Euler–Rayleigh sums for a finite-range well in two dimensions

(a) A particle in two dimensions has H = p² − λv, with ħ = 1, v = r for r < 1 and v = 0 beyond. Enclose the coupling λ₁ above which it has a negative level with angular momentum ℓ = 2. Also bound the next such coupling λ₂ with the same symmetry.
(b) As in (a), with v = r⁴ in place of r.

Bounds are rounded outwards (lower ones down, upper ones up). Gaps and percentages come from the rounded numbers as printed.

(a) Writing ψ = r²e^(2iθ)f(r) makes f a radial function in 6 dimensions, with ∇²f = f″ + 5f′/r and weight r⁵. At zero energy f ∝ 1/r⁴ outside, so f′(1) = −4f(1). The regular solution of −∇²f = λvf is Σ(−λ)ᵏfₖ, with f₀ = 1, and each rⁿ in vfₖ puts rⁿ⁺²/((n + 2)(n + 6)) into fₖ₊₁. With cₖ = fₖ(1) + fₖ′(1)/4, Σ(−λ)ᵏcₖ is entire of order ½ and equals Π(1 − λ/λⱼ). Newton's identities give sₖ = Σλⱼ⁻ᵏ, and sₖ^(−1/k) < λ₁ < sₖ₋₁/sₖ.

Order 1:
  f₁ = r³/21
  c₁ = 1/12
  s₁ = c₁ = 1/12
so λ₁ ≥ 12.

Order 2:
  f₂ = r⁶/1260
  c₂ = 1/504
  s₂ = c₁s₁ − 2c₂ = 1/144 − 1/252 = 1/336
so λ₁ ≥ 18.33 and λ₁ ≤ 28.

Order 3:
  f₃ = r⁹/147420
  c₃ = 1/45360
  s₃ = c₁s₂ − c₂s₁ + 3c₃ = 1/4032 − 1/6048 + 1/15120 = 1/6720
so λ₁ ≥ 18.87 and λ₁ ≤ 20.

Order 4:
  f₄ = r¹²/28304640
  c₄ = 1/7076160
  s₄ = c₁s₃ − c₂s₂ + c₃s₁ − 4c₄ = 1/80640 − 1/169344 + 1/544320 − 1/1769040 = 19/2446080
so λ₁ ≥ 18.942 and λ₁ ≤ 19.158.

Order 5:
  f₅ = r¹⁵/8066822400
  c₅ = 1/1698278400
  s₅ = c₁s₄ − c₂s₃ + c₃s₂ − c₄s₁ + 5c₅ = 19/29352960 − 1/3386880 + 1/15240960 − 1/84913920 + 1/339655680 = 1/2446080
so λ₁ ≥ 18.9537 and λ₁ ≤ 19.

So 18.9537 ≤ λ₁ ≤ 19.0000, a gap of 0.24% of λ₁ itself. Numerically (uncertified) λ₁ ≈ 18.95627. On the same scale the lower bounds 12.0000, 18.3300, 18.8700, 18.9420 and 18.9537 miss it by 37%, 3.3%, 0.46%, 0.075% and 0.014%, and the upper bounds 28.0000, 20.0000, 19.1580 and 19.0000 by 48%, 5.5%, 1.1% and 0.23%.

Removing the first term from s₂, which works best, gives λ₂ ≥ (1/336 − 1/19²)^(−1/2) ≥ 69.6, against about 81.9 (uncertified).

(b) Order 1:
  f₁ = r⁶/60
  c₁ = 1/24
  s₁ = c₁ = 1/24
so λ₁ ≥ 24.

Order 2:
  f₂ = r¹²/11520
  c₂ = 1/2880
  s₂ = c₁s₁ − 2c₂ = 1/576 − 1/1440 = 1/960
so λ₁ ≥ 30.98 and λ₁ ≤ 40.

Order 3:
  f₃ = r¹⁸/4561920
  c₃ = 1/829440
  s₃ = c₁s₂ − c₂s₁ + 3c₃ = 1/23040 − 1/69120 + 1/276480 = 1/30720
so λ₁ ≥ 31.318 and λ₁ ≤ 32.

Order 4:
  f₄ = r²⁴/3065610240
  c₄ = 1/437944320
  s₄ = c₁s₃ − c₂s₂ + c₃s₁ − 4c₄ = 1/737280 − 1/2764800 + 1/19906560 − 1/109486080 = 7/6758400
so λ₁ ≥ 31.3463 and λ₁ ≤ 31.4286.

So 31.3463 ≤ λ₁ ≤ 31.4286, a gap of 0.26% of λ₁ itself. Numerically (uncertified) λ₁ ≈ 31.34939. On the same scale the lower bounds 24.0000, 30.9800, 31.3180 and 31.3463 miss it by 23%, 1.2%, 0.10% and 0.0099%, and the upper bounds 40.0000, 32.0000 and 31.4286 by 28%, 2.1% and 0.25%.

Removing the first term from s₂, which works best, gives λ₂ ≥ (1/960 − 1/31.4286²)^(−1/2) ≥ 184.8, against about 223.9 (uncertified).